Bosons with frustrated hopping on the anisotropic triangular lattice at filling 1/3

Each site of the infinite anisotropic triangular lattice (parallel chains, joined by zigzag bonds) holds any number of bosons, n = b†b. A site has 2 chain bonds and 4 zigzag bonds.
H = Σ_chain K_ij + ½ Σ_zigzag K_ij + Σ u_i, with K_ij = b_i†b_j + h.c. and u = 10n(n − 1).
Bound e, the lowest energy per site at mean density ⟨n⟩ = 1/3.

Bounds and percentage ranges are rounded outwards (lower ends down, upper ends up). Gaps and other percentages come from the printed numbers.

Anderson's bound writes H as a sum of overlapping cluster Hamiltonians h, each at least its lowest level. A chemical potential handles the density: replacing u by v = u + 4n shifts e by 4/3. Each h conserves N = Σ n, so small N can be diagonalized (levels at or near the minimum are rounded down, to certified floors). For the tail of large N, h is bounded by a sum of one-site floors, since ±K_ij ≤ n_i + n_j.
A chain bond has h = K₁₂ + ¼(v₁ + v₂). On |0, 2⟩, |1, 1⟩, |2, 0⟩ it is [7, √2, 0; √2, 2, √2; 0, √2, 7]. For N = 0…2 the lowest levels are 0, −0.0001, 1.298. For whole n the floor is 2.5n² − 2.5n ≥ 0 on each end, so h ≥ 0 for all N.
A zigzag bond has 1/2 times the h of a chain bond.
So e ≥ −4/3 − 0.0001 + 2 × (−0.0001) ≥ −1.334.

For the star of bonds around a site, let h be 0.51u + 1.18n at the centre, plus the mean of 0.23u + 0.54n + K over its 2 chain neighbours, plus the mean of 0.26u + 0.42n + K over its 4 zigzag neighbours. For N = 0…5 the lowest levels are 0, −0.304, −0.4045, −0.4037, −0.318, −0.137, and none is below 0.188 from there to N = 8. For whole n the floor is 5.1n² − 5.92n ≥ n − 1.82 on the centre, 1.15n² − 1.38n ≥ n − 1.23 on each of 2 tips and 0.65n² − 0.795n ≥ n − 1.145 on each of 4 tips, so h ≥ N − 8.86, which is at least 0.14 from N = 9 on. The stars add up to H with u replaced by u + 2.14n, so e ≥ −107/150 − 0.4045 ≥ −1.118.

Trial states bound e from above. The best Gutzwiller product of one-site states that was found has probabilities P(0), P(1), … ≈ 0.668, 0.331, 0.001, <0.001, … with |⟨b⟩| = 0.50; its phases are optimized over a 2-site cell. From its unrounded amplitudes, on-site energy 0.027 and hopping −0.499 give e ≤ −0.472. Products of clusters of 2 sites, holding 1/2 of the chain bonds, give −0.505. Those of 3 sites, holding 2/3 of the chain bonds, give −0.522. Those of 4 sites, holding 3/4 of the chain bonds, give −0.531.

In the table, a cluster's bonds first have equal weights within a class, each with its share of its ends. Then each u, n and bond gets its own weight. The chemical potential is optimized for every entry. Sectors up to the listed N are certified one by one. A star's rim is the bonds among its tips. An asterisk means that the tail's floor is reached, so a higher N could do better. Gaps from the reweighted bounds to −0.531 are relative to T = 0.546, the size of the hopping energy in the cluster product.
clusters | sites | N ≤ | states in the largest sector | e ≥ (equal) | e ≥ (reweighted) | gap | seconds
bonds | 2, 2 | 24 | 25 | −1.334 | −1.334 | 147% | 0.4
pairs of adjacent bonds of one class | 3, 3 | 4 | 15 | −1.334 | −1.334 | 147% | 0.1
triangles | 3 | 4 | 15 | −0.889 | −0.751 | 40% | 0.07
two triangles on one bond | 4, 4 | 6 | 84 | −0.839 | −0.716 | 34% | 0.7
stars | 7 | 8 | 3003 | −1.125 | −1.118 | 108% | 13
stars with their rims | 7 | 8 | 3003 | −0.746 | −0.682* | 28% | 13

For the stars with their rims, leaving the weights of n, of u or of the bonds unoptimized gives −0.691, −0.688 or −0.711. With all weights free, also making equivalent sites agree on every P(n) up to n = 4 adds nothing visible. Thus −0.682 ≤ e ≤ −0.531, and the Gutzwiller bound is too high by 10% to 39% of T.

With the hopping scaled by s, using reweighted stars with their rims:
s | e ≥ | Gutzwiller e ≤ | its largest |⟨b⟩|
1/4 | −0.170 | −0.112 | 0.48
1/2 | −0.340 | −0.229 | 0.49
3/4 | −0.510 (limited by the tail) | −0.349 | 0.49
5/4 | −0.854 (limited by the tail) | −0.599 | 0.51
3/2 | −1.029 (limited by the tail) | −0.728 | 0.51
2 | −1.384 (limited by the tail) | −0.994 | 0.52
As e is concave in s, the true hopping energy at s = 1 is at least (−1.384 + 0.531)/1 = −0.853 and at most (−0.531 + 0.17)/0.75 < −0.481.